Boundary terms in a cluster bound for the Kondo–Heisenberg model on the comb at n = 2/3

Spin-½ electrons move on an infinite one-dimensional lattice with sites A and B in each cell. Each site i also has a localized spin ½, labelled i′. Each cell's bonds, with the far end's cell offset in brackets, are of two types:
  α (backbone): A–A(1)
  β (teeth): A–B
Coordination numbers are 3 for A, and 1 for B.

  H = Σ_bonds [−t T_ij + J′ S_i′·S_j′] + Σ_sites J_K S_i·S_i′,

with T_ij = Σ_σ (c†_iσ c_jσ + h.c.), n_i = n_i↑ + n_i↓ and S_i the spin at i. Here t = 1, J′ = 0.5 and J_K = 1. There are n = 2/3 electrons per site, or 4/3 per cell, and e is the ground-state energy per site.

Take the cluster A0 A1 B1 A2, with sites numbered 1 to 4 in that order. Sites are named by position, so B1 is site B of cell 1. Which equalities between the means of equivalent operators raise its lower bound on e most, starting from equal weights?

Bounds are rounded outwards (lower ones down, upper ones up). Gaps and percentages come from the printed numbers.

Averaging a ground state over the lattice's symmetries keeps its energy and gives equivalent terms equal means. So if a cluster operator h has the same total coefficient, for each type of term, as one cell of H − μ Σ n_i, then 2e − (4/3)μ = ⟨h⟩, which is at least the lowest level λ of h over all sectors of particle number and Sᶻ. Each bound has its own best μ, and a cluster's means refer to a mixture of the lowest states of h with the right density. The cluster has the bonds α 12 24, β 23. Equal weights give
  h = −0.5(T_12 + T_24) − T_23 + (1/3)(S_1·S_1′ + S_2·S_2′ + S_4·S_4′) + S_3·S_3′ + 0.25(S_1′·S_2′ + S_2′·S_4′) + 0.5 S_2′·S_3′ − μ[(1/3)(n_1 + n_2 + n_4) + n_3],
and e ≥ −1.5615 at μ ≈ −0.59. The largest sector has 346 states. Some of the means that should agree are (uncertified)
  S_1·S_1′ −0.312, S_2·S_2′ −0.075;
  n_1 0.652, n_2 1.069.

Upper bounds come from trial states. Uncorrelated sites, filled at random so as to minimize just the on-site terms, have energy −0.5. A Fermi sea among frozen local spins (hardly any net spin) gives e ≤ −1.1978. Matrix-product states of bond dimension 16, 40 and 100 give e ≤ −1.2719, −1.3129 and −1.3230. A gap is the distance from a lower bound to −1.3230, relative to the energy −0.5 + 1.3230 = 0.8230 gained over the uncorrelated sites.

If operators F and G are equivalent in the lattice, a multiple of F − G may be added to h, and the best one forces ⟨F⟩ = ⟨G⟩. Below, operators are averaged over the permutations generated by (1 4). We write d_i = n_i↑ n_i↓, X_ij = Σ_σ (c†_iσ c_jσ + h.c.) n_i,−σ and S_ij = ½ c†_i σ c_j + h.c. (σ being the Pauli matrices). For the five types of operator whose means disagree most, among simple ones on up to three orbitals, imposing just the most violated relation gives
  n_2 − n_1, with mean 0.417: e ≥ −1.5210;
  n_1 S_2·S_2′ − n_2 S_1·S_1′, with mean 0.298: e ≥ −1.5283;
  S_2·S_2′ − S_1·S_1′, with mean 0.237: e ≥ −1.5494;
  d_2 − d_1, with mean 0.229: e ≥ −1.5028;
  X_21 − X_12, with mean 0.185: e ≥ −1.5377.
Each step below makes such trials and keeps the best, reoptimizing all coefficients. An arrow is a translation, and ~ another symmetry.
step | F | G | their sites | ⟨F⟩, ⟨G⟩ before | both after | lower bound | its rise as a share of the starting gap
1 | d_2 | d_1 | A1 → A0 | 0.279, 0.050 | 0.150 | −1.5028 | 25%
2 | n_1 S_2·S_2′ | n_2 S_1·S_1′ | A0 A1 ~ A1 A0 | −0.024, −0.256 | −0.038 | −1.4820 | 8.7%
3 | n_2 | n_1 | A1 → A0 | 0.890, 0.597 | 0.842 | −1.4465 | 15%
4 | S_1′·S_12 | S_2′·S_12 | A0 A1 ~ A1 A0 | −0.008, −0.053 | −0.033 | −1.4446 | 0.8%
5 | S_2·S_2′ | S_1·S_1′ | A1 → A0 | −0.107, −0.131 | −0.112 | −1.4407 | 1.6%
6 | S_1·S_2′ | S_1′·S_2 | A0 A1 ~ A0 A1 | 0.068, 0.034 | 0.041 | −1.4390 | 0.7%
7 | X_12 | X_21 | A0 A1 ~ A1 A0 | 0.449, 0.439 | 0.441 | −1.4389 | 0.04%
8 | n_2 S_1′·S_2′ | n_1 S_1′·S_2′ | A1 A0 ~ A0 A1 | −0.229, −0.233 | −0.230 | −1.4389 | 0%

Steps 1, 2, 4, 6, 7 and 8 bring in operators that h did not contain. Rounded to three decimals, the final certificate, at μ = −0.662, adds to h
  0.017(d_2 − d_1) + 0.051(n_1 S_2·S_2′ − n_2 S_1·S_1′) + 0.461(n_2 − n_1) + 0.406(S_1′·S_12 − S_2′·S_12) + 0.571(S_2·S_2′ − S_1·S_1′) + 0.18(S_1·S_2′ − S_1′·S_2) + 0.049(X_12 − X_21) + 0.017(n_2 S_1′·S_2′ − n_1 S_1′·S_2′).
With 0, 1, 2, … electrons the lowest levels are about −0.45, −1.34, −1.995, −1.995, −1.995, −1.946, −1.71, 0.11, 2.20. The proved minimum gives e ≥ [−1.9951 − 0.662 × 4/3]/2 ≥ −1.4389.

Optimizing the weights of H's terms imposes 2 relations and gives −1.4512. Whole families (on any orbitals, primed or not) add to that:
family | more relations | lower bound | share of that gap closed
+ S_k·S_ij | 1 | −1.4408 | 8.1%
+ n_k S_i·S_j | 3 | −1.4449 | 4.9%
+ d_k S_i·S_j | 3 | −1.4464 | 3.7%
+ X_ij | 1 | −1.4499 | 1.0%
+ the families on up to two orbitals together | 4 | −1.4498 | 1.1%
+ the families on up to three orbitals together | 11 | −1.4388 | 10%
The single families' largest mismatches at the optimized weights are S_1′·S_12 0.030 against S_2′·S_12 −0.081; n_1 S_2·S_2′ −0.066 against n_2 S_1·S_1′ −0.098; d_1 S_2·S_2′ −0.002 against d_2 S_1·S_1′ −0.018; X_12 0.442 against X_21 0.407.
The families S_i·S_j, d_i and n_i d_j, with three relations in all, gain next to nothing alone and have no row. The last row took 0.2 s from a warm start, and the eight chosen relations reach 99.9% of its gain over their starting point.

The gap 0.1158 of the best bound splits among the terms of H by the difference of their uncertified means:
term | coefficient per site | mean in the bound | in the best trial state | part of the gap
S_i·S_i′ on A | 0.5 | −0.1034 | −0.0899 | 0.007
S_i·S_i′ on B | 0.5 | −0.0872 | −0.1664 | −0.040
T_ij on α bonds | −0.5 | 1.0423 | 0.9284 | 0.057
S_i′·S_j′ on α bonds | 0.25 | −0.2652 | −0.2191 | 0.012
T_ij on β bonds | −0.5 | 1.2187 | 1.0703 | 0.074
S_i′·S_j′ on β bonds | 0.25 | −0.5870 | −0.5629 | 0.006

Result: −1.4388 ≤ e ≤ −1.3230, a gap of 14%. The lower bound comes from adding the families on up to three orbitals together, by a separate certificate that is not shown. The best mean-field energy found, −1.1978, is too high by 0.1252 to 0.2410.